Exactly solvable pieces for the spin-1/2 Heisenberg model on a planar tiling (5³; 5².9; 5.6.9), J = (1, 1/4, −1, 1)

Spins 1/2 sit on an infinite planar tiling with the polygons (5³; 5².9; 5.6.9) around its vertices. Its 2D cell has ten sites (A1 to A6, B1 to B3, C), and A6(0,−1) is A6 shifted by (0,−1) cells. Each cell's 15 bonds form four symmetry classes:
class 1, J₁ = 1: A1–B1, A2–B2, A3–B1, A4–B3, A5–B2, A6–B3 (making three-site paths)
class 2, J₂ = 1/4: A1–A6(0,−1), A2–A4(1,−1), A3–A5(−1,0) (making dimers)
class 3, J₃ = −1: A1–A2, A3–A4, A5–A6 (making dimers)
class 4, J₄ = 1: B1–C, B2–C, B3–C (making three-arm stars)
H = Σ J Sᵢ·Sⱼ counts each bond once, with ħ = 1. Bound the ground-state energy per site, e.

Decimal bounds are rounded outwards (lower ones down, upper ones up). Gaps and percentages come from the printed numbers.

Let cₖ be the mean of ⟨S·S⟩ over class k. The classes have 3/5, 3/10, 3/10 and 3/10 bonds per site, so e = (3/5)c₁ + (3/40)c₂ − (3/10)c₃ + (3/10)c₄. An operator inequality on a small piece, averaged over its symmetry copies, constrains c₁, c₂, c₃ and c₄ in any state. Minimizing e under such constraints gives a lower bound. A piece's sites are numbered as listed, and a sum of spins shares its letter with its quantum number.

Single bonds allow −3/4 ≤ c₁, c₂, c₃, c₄ ≤ 1/4, so e ≥ −129/160, with the optimum c = (−3/4, −3/4, 1/4, −3/4).

Stars.
(a) On the two-arm star {A1, B1, A6(0,−1)}, K = S₂+S₃ and T = S₁+K give S₁·K = (1/2)T(T+1) − (1/2)K(K+1) − 3/8, with minimum −1 at (K, T) = (1, 1/2) (next 0 at (0, 1/2), then 1/2 at (1, 3/2)). Its bonds 1–2 (class 1) and 1–3 (class 2) give c₁ + c₂ ≥ −1, which the last optimum's −3/2 violates.
(b) On the three-arm star {C, B1, B2, B3}, K = S₂+S₃+S₄ and T = S₁+K give S₁·K = (1/2)T(T+1) − (1/2)K(K+1) − 3/8, with minimum −5/4 at (K, T) = (3/2, 1) (next −3/4 at (1/2, 0), then 1/4 at (1/2, 1)). Its three bonds of class 4 give 3c₄ ≥ −5/4, which the last optimum's −9/4 violates.
(c) The three-arm star {B1, A1, A3, C} has the levels of (b). Its bonds 1–2, 1–3 (class 1) and 1–4 (class 4) give 2c₁ + c₄ ≥ −5/4, which the last optimum's −9/4 violates.
By c₃ ≤ 1/4, (a), (b) and (c), e = (3/10)(−c₃) + (3/40)(c₁ + c₂) + (1/80)(3c₄) + (21/80)(2c₁ + c₄) ≥ −3/40 − 3/40 − 1/64 − 21/64 = −79/160, now at c = (−5/12, −7/12, 1/4, −5/12).

Trial states give upper bounds.
Point the spins in a plane, with A1 at 0°, A2 at 10°, A3 at 10°, A4 at 0°, A5 at 0°, A6 at 10°, B1 at 185°, B2 at 185°, B3 at 185°, C at 5°, and turn them by 120° and 240° per cell along the two axes. Then c₁ = (1/4)cos 175°, c₂ = (1/4)cos 130°, c₃ = (1/4)cos 10° and c₄ = (1/4)cos 180°, so e ≤ −0.3103.
Put B1, B2 and B3 down and A1, A2, A3, A4, A5, A6 and C up, reversing with each step along the second axis. Then 6 of 6, 2 of 3, 0 of 3 and 3 of 3 bonds are antiparallel, so c = (−1/4, −1/12, 1/4, −1/4) and e ≤ −49/160 = −0.30625.
On each antiparallel bond of class 1 or 4, with i up and j down, now apply exp(−2iθ SˣᵢSʸⱼ), and write s = sin θ, u = cos θ. These gates commute, and a partner of spin S shortens a site's mean spin by u^(2S). Summing 2S over a site's partners gives m = 1 (A1, A2, A3, A4, A5, A6) and 3 (B1, B2, B3, C). With g = uᵐ⁻¹, a gated bond's ⟨S·S⟩ is multiplied by gᵢgⱼ + s(gᵢ + gⱼ), and any other's by u^(2S) for each partner that its ends don't share:
  c₁ = −(1/4)u² − (1/4)s − (1/4)su²
  c₂ = −(1/12)u²
  c₃ = (1/4)u²
  c₄ = −(1/4)u⁴ − (1/2)su²
At s = 0.41, c ≈ (−0.395745, −0.069325, 0.207975, −0.343554) and e ≤ −0.4081.
Or isolate the two-arm stars {B1, A1, A3} and {B2, A2, A5} and the three-arm star {B3, A4, A6, C}, repeated in every cell. Rotation-averaged ground states make all other bonds vanish. On {B1, A1, A3}, the levels are those of (a). On {B3, A4, A6, C}, the levels are those of (b). So e ≤ (−2 × 1 − 5/4)/10 = −13/40 = −0.325.

Each row keeps the pieces above it, except in the last column. Gaps run from the exact fractions above to the −0.4081 of the gated state, relative to its magnitude.
pieces added | inequalities kept for these pieces (the strongest for each left side) | e ≥ | gap | e ≥ from these and single bonds
single bonds | 8 | −0.8063 | 98% | −0.8063
stars | 8 | −0.4938 | 21% | −0.4938
Of the inequalities kept in all rows together, five aren't printed above, as no bound in the table needs them.

So −0.4938 ≤ e ≤ −0.4081. The gated state leaves slack 0.0420 in c₃ ≤ 1/4, 0.5349 in (a), 0.2193 in (b) and 0.1150 in (c). Multiplied by 3/10, 3/40, 1/80 and 21/80, that is 15%, 47%, 3% and 35% of the gap of 0.0857. With e ≤ −0.4081, the inequalities above force c₁ ≤ −0.253; c₃ ≥ −0.036; c₄ ≥ −0.417. Separable pairs have c₁ ≥ −1/4, so there are entangled bonds in class 1.